Bounds on CH₃⁷⁺ (line with spacings R, 2R/3 and R, R = 1 bohr) carried over from other molecules

Two electrons move in the continuum around fixed nuclei: C, H(1), H(2) and H(3) lie on a line in that order, with spacings R, 2R/3 and R, where R = 1. In atomic units Ĥ = h₁ + h₂ + 1/r₁₂, with h = −∇²/2 − 6/r_C − 1/r_H(1) − 1/r_H(2) − 1/r_H(3). Energies omit the nuclear repulsion, 1/0.6667 + 1/1 + 6/1 + 1/1.6667 + 6/1.6667 + 6/2.6667 ≈ 14.950. The point group is C∞v, of whose rotations about the z axis only multiples of 45° are used to sort the states. How well do certified results for other charges and sizes bound the energy E of its lowest singlet and triplet, with no new integral?

Bounds are rounded outwards (lower ones down, upper ones up), with L/κ and its weighted sum rounded down and the cost of missing charge up. Percentages come from the printed numbers.

Let another molecule have the certified lower bound L, and fit on some of these centres when enlarged κ times. Scaling gives κT − ΣZ/r + 1/r₁₂ ≥ L/κ with its charges Z, where T is the kinetic energy. From a library of solved molecules of comparable charge and size, a linear program picks some, with weights w that use no more repulsion than Ĥ has (Σw ≤ 1), and leave a share t = 1 − Σwκ ≥ 0 of T. If charges totalling z are missing once w is rounded down, they and tT are bounded like a hydrogenic atom, which costs z²/t for singlets and 5z²/(8t) for triplets. Then E is at least Σ wL/κ less that cost. Each row names a molecule, its charges and the centres that it is put on, and κ is the first two centres' distance here over that in the molecule (rounded up if irrational). The linear program is run with molecules of up to two, three and then four centres, and a run is left out if it closes under a tenth of the remaining gap to the direct upper bound below.

singlets of diatomics | L | κ | Z at C | Z at H(1) | Z at H(2) | Z at H(3) | L/κ | w
NeB¹³⁺ (10, 5) on C, H(2) | −103.921 | 1.666667/1 ≈ 5/3 | 10 | 0 | 5 | 0 | −62.353 | 0.067
BeLi⁵⁺ (4, 3) on C, H(2) | −16.063 | 1.666667/2.5 ≈ 2/3 | 4 | 0 | 3 | 0 | −24.095 | 0.221
BH⁴⁺ (5, 1) on C, H(3) | −22.698 | 2.666667/3 ≈ 8/9 | 5 | 0 | 0 | 1 | −25.536 | 0.041
BLi⁶⁺ (5, 3) on C, H(3) | −24.434 | 2.666667/2.5 ≈ 16/15 | 5 | 0 | 0 | 3 | −22.907 | 0.227
NH⁶⁺ (7, 1) on C, H(3) | −45.582 | 2.666667/2.5 ≈ 16/15 | 7 | 0 | 0 | 1 | −42.734 | 0.276
NC¹¹⁺ (7, 6) on C, H(1) | −56.939 | 1/1 = 1 | 7 | 6 | 0 | 0 | −56.939 | 0.166
weighted sum |  | 44909/45000 | 5.988 | 0.996 | 0.998 | 0.998 | −36.9960 | 0.998

With z = 0.012 + 0.004 + 0.002 + 0.002 and t = 91/45000, E ≥ −36.9960 − 0.1979 = −37.1939.

singlets of up to four centres | L | κ | Z at C | Z at H(1) | Z at H(2) | Z at H(3) | L/κ | w
BLiH⁷⁺ (1, 3, 5) on H(2), H(1), C | −28.114 | 0.666667/0.8 ≈ 5/6 | 5 | 3 | 1 | 0 | −33.737 | 0.027
BH₃⁶⁺ (5, 1, 1, 1) on C, H(1), H(2), H(3) | −25.202 | 1/1.25 = 0.8 | 5 | 1 | 1 | 1 | −31.503 | 0.918
BLi⁶⁺ (5, 3) on C, H(3) | −24.434 | 2.666667/2.5 ≈ 16/15 | 5 | 0 | 0 | 3 | −22.907 | 0.018
CH⁵⁺ (6, 1) on C, H(3) | −33.207 | 2.666667/2.5 ≈ 16/15 | 6 | 0 | 0 | 1 | −31.132 | 0.027
FC¹³⁺ (9, 6) on C, H(2) | −87.565 | 1.666667/1 ≈ 5/3 | 9 | 0 | 6 | 0 | −52.539 | 0.009
weighted sum |  | 0.8199 | 5.058 | 0.999 | 0.999 | 0.999 | −31.5564 | 0.999

With z = 0.942 + 0.001 + 0.001 + 0.001 and t = 0.1801, E ≥ −31.5564 − 4.9585 = −36.5149. From above, the library's best singlet trial function for this shape, that of BH₃⁶⁺ (5, 1, 1, 1) on C, H(1), H(2), H(3), with κ = 0.8, has T ≤ 21.998, 1/r₁₂ ≤ 2.811 and Σ1/r ≥ 9.365 at C, 1.614 at H(1), 0.965 at H(2) and 0.601 at H(3), so E ≤ 21.998/0.8² + (2.811 − 6·9.365 − 1.614 − 0.965 − 0.601)/0.8 ≤ −36.326.

triplets of diatomics | L | κ | Z at C | Z at H(1) | Z at H(2) | Z at H(3) | L/κ | w
NeB¹³⁺ (10, 5) on C, H(2) | −76.907 | 1.666667/1 ≈ 5/3 | 10 | 0 | 5 | 0 | −46.145 | 0.096
BHe⁵⁺ (5, 2) on C, H(1) | −19.284 | 1/1.25 = 0.8 | 5 | 2 | 0 | 0 | −24.105 | 0.129
BHe⁵⁺ (5, 2) on C, H(2) | −17.010 | 1.666667/2.5 ≈ 2/3 | 5 | 0 | 2 | 0 | −25.515 | 0.064
BLi⁶⁺ (5, 3) on C, H(1) | −21.731 | 1/1.5 = 2/3 | 5 | 3 | 0 | 0 | −32.597 | 0.247
BLi⁶⁺ (5, 3) on C, H(3) | −19.815 | 2.666667/2.5 ≈ 16/15 | 5 | 0 | 0 | 3 | −18.577 | 0.333
FLi¹⁰⁺ (9, 3) on C, H(2) | −55.059 | 1.666667/1.25 ≈ 4/3 | 9 | 0 | 3 | 0 | −41.295 | 0.129
weighted sum |  | 7483/7500 | 5.986 | 0.999 | 0.995 | 0.999 | −28.7371 | 0.998

With z = 0.014 + 0.001 + 0.005 + 0.001 and t = 17/7500, E ≥ −28.7371 − 0.1216 = −28.8587.

triplets of up to three centres | L | κ | Z at C | Z at H(1) | Z at H(2) | Z at H(3) | L/κ | w
CHeH⁷⁺ (1, 2, 6) on H(2), H(1), C | −27.488 | 0.666667/0.8 ≈ 5/6 | 6 | 2 | 1 | 0 | −32.986 | 0.223
BHe₂⁷⁺ (2, 2, 5) on H(2), H(1), C | −22.799 | 0.666667/0.8 ≈ 5/6 | 5 | 2 | 2 | 0 | −27.359 | 0.276
BLi⁶⁺ (5, 3) on C, H(3) | −19.815 | 2.666667/2.5 ≈ 16/15 | 5 | 0 | 0 | 3 | −18.577 | 0.287
NH⁶⁺ (7, 1) on C, H(3) | −30.191 | 2.666667/2.5 ≈ 16/15 | 7 | 0 | 0 | 1 | −28.305 | 0.138
FLi¹⁰⁺ (9, 3) on C, H(2) | −55.059 | 1.666667/1.25 ≈ 4/3 | 9 | 0 | 3 | 0 | −41.295 | 0.074
weighted sum |  | 5807/6000 | 5.785 | 0.998 | 0.997 | 0.999 | −27.2005 | 0.998

With z = 0.215 + 0.002 + 0.003 + 0.001 and t = 193/6000, E ≥ −27.2005 − 0.9490 = −28.1495.

triplets of up to four centres | L | κ | Z at C | Z at H(1) | Z at H(2) | Z at H(3) | L/κ | w
BeH₃⁵⁺ (4, 1, 1, 1) on C, H(1), H(2), H(3) | −13.514 | 1/1.25 = 0.8 | 4 | 1 | 1 | 1 | −16.893 | 0.045
BH₃⁶⁺ (5, 1, 1, 1) on C, H(1), H(2), H(3) | −18.828 | 1/1.25 = 0.8 | 5 | 1 | 1 | 1 | −23.535 | 0.954
weighted sum |  | 0.7992 | 4.95 | 0.999 | 0.999 | 0.999 | −23.2126 | 0.999

With z = 1.05 + 0.001 + 0.001 + 0.001 and t = 0.2008, E ≥ −23.2126 − 3.4513 = −26.6639. From above, the library's best triplet trial function for this shape, that of BH₃⁶⁺ (5, 1, 1, 1) on C, H(1), H(2), H(3), with κ = 0.8, has T ≤ 14.615, 1/r₁₂ ≤ 0.818 and Σ1/r ≥ 5.898 at C, 2.434 at H(1), 1.554 at H(2) and 0.779 at H(3), so E ≤ 14.615/0.8² + (0.818 − 6·5.898 − 2.434 − 1.554 − 0.779)/0.8 ≤ −26.335.

Solving this system directly shows the losses. In brackets is each bound's distance from the direct upper bound, relative to the ionization energy (the ion's ground energy, from a separate trial function, less this level's upper bound: −19.979 + 36.367 = 16.388 for ¹Σ⁺, −19.979 + 26.404 = 6.425 for ³Σ⁺):

spin | direct enclosure | direct, without electron repulsion | carried lower bounds | carried upper bound
singlet | [−36.3676178, −36.3676025] | −39.974 (22%) | −37.1939 (5.0%), −36.5149 (0.90%) | −36.326 (0.25%)
triplet | [−26.405485, −26.404995] | −27.527 (17%) | −28.8587 (38%), −28.1495 (27%), −26.6639 (4.0%) | −26.335 (1.1%)

The carried bounds alone put the triplet at least 9.6621 above the singlet.